A particle on a tree of seven sites with four leads

A particle hops with amplitude −1 along the bonds 1–2, 2–3, 3–4, 4–5, 5–6, 5–7, and along semi-infinite chains: one at site 2, one at site 4, one at site 5 and one at site 6. The graph's sites have energies ε, and the chains' sites 0. Is the bottom of the spectrum, E₀, a bound state below the band edge −2?
  (a) ε = (0, 1, 1, 0, 0, 0, 0)
  (b) ε = (1, 1, 1, 1, 0, −1, −1)
  (c) ε = (3, 0, 1, 1, 1, 3, 1)
  (d) ε = (0, 0, 0, 1, 0, 0, 0)

Bounds are rounded outwards (lower ones down, upper ones up). Percentages come from the rounded numbers as printed.

(a) No hopping is positive, so for any positive ψ, H minus the ratios Hψ/ψ is a sum of squares. The least ratio is therefore a lower bound, even if ψ is not normalizable. Let ψ change by a factor x with each step out along a chain, where the ratio is then −x − 1/x. With x = 4/7 and ψ = (2, 3, 6, 16, 21, 12, 9), Hψ on the graph is
  −3, 3 − 2 − 6 − 12/7 = −47/7, 6 − 3 − 16 = −13, −6 − 21 − 64/7 = −253/7, −16 − 12 − 9 − 12 = −49, −21 − 48/7 = −195/7, −21
The least ratio is −7/3 there and −65/28 outside, so E₀ ≥ −7/3 ≥ −2.3334.

For an upper bound, take x = 4/7 and ψ = (0, 1, 2, 5, 7, 4, 3). A chain at site i has the amplitudes ψᵢx, ψᵢx², …, which add ψᵢ²x²/(1 − x²) to the squared norm and −2ψᵢ²x/(1 − x²) to the energy. Over the chains Σψᵢ² = 91, so ⟨H⟩ = [−2(2 + 10 + 35 + 28 + 21) + 1 + 4 − 91·(56/33)]/[104 + 91·(16/33)] ≤ −2.3050. As that is below −2, the particle binds.

Hence −2.3334 ≤ E₀ ≤ −2.3050, a gap of 9.3% of the trial state's binding energy (2.305 − 2 = 0.305). Numerically (uncertified) E₀ ≈ −2.3097, so the lower bound has 83% of the slack.

(b) With x = 1/2 and ψ = (1, 2, 4, 11, 29, 29, 19), Hψ is
  1 − 2 = −1, 2 − 1 − 4 − 1 = −4, 4 − 2 − 11 = −9, 11 − 4 − 29 − 11/2 = −55/2, −11 − 29 − 19 − 29/2 = −147/2, −29 − 29 − 29/2 = −145/2, −19 − 29 = −48
The least ratio is −147/58 there and −5/2 outside, so E₀ ≥ −147/58 ≥ −2.5345.

For an upper bound, take x = 1/2 and ψ = (0, 0, 1, 3, 8, 8, 5). Over the chains Σψᵢ² = 137, so ⟨H⟩ = [−2(3 + 24 + 64 + 40) + 1 + 9 − 64 − 25 − 137·(4/3)]/[163 + 137·(1/3)] = −1571/626 ≤ −2.5095. As that is below −2, the particle binds.

Hence −2.5345 ≤ E₀ ≤ −2.5095, a gap of 4.9% of the trial state's binding energy (2.5095 − 2 = 0.5095). Numerically E₀ ≈ −2.5121, so the lower bound has 90% of the slack.

(c) With x = 1 and ψ = (1, 3, 2, 2, 2, 1, 1), Hψ is
  3 − 3 = 0, −1 − 2 − 3 = −6, 2 − 3 − 2 = −3, 2 − 2 − 2 − 2 = −4, 2 − 2 − 1 − 1 − 2 = −4, 3 − 2 − 1 = 0, 1 − 2 = −1
The least ratio is −2 there and −2 outside, so E₀ ≥ −2. So nothing binds below the band. Long waves on a chain approach −2, so E₀ = −2.

(d) With x = 5/8 and ψ = (4, 9, 10, 13, 24, 15, 11), Hψ is
  −9, −4 − 10 − 45/8 = −157/8, −9 − 13 = −22, 13 − 10 − 24 − 65/8 = −233/8, −13 − 15 − 11 − 15 = −54, −24 − 75/8 = −267/8, −24
The least ratio is −9/4 there and −89/40 outside, so E₀ ≥ −9/4 = −2.25.

For an upper bound, take x = 5/8 and ψ = (1, 3, 4, 5, 9, 6, 4). Over the chains Σψᵢ² = 151, so ⟨H⟩ = [−2(3 + 12 + 20 + 45 + 54 + 36) + 25 − 151·(80/39)]/[184 + 151·(25/39)] ≤ −2.2249. As that is below −2, the particle binds.

Hence −2.25 ≤ E₀ ≤ −2.2249, a gap of 11% of the trial state's binding energy (2.2249 − 2 = 0.2249). Numerically E₀ ≈ −2.2284, so the lower bound has 86% of the slack.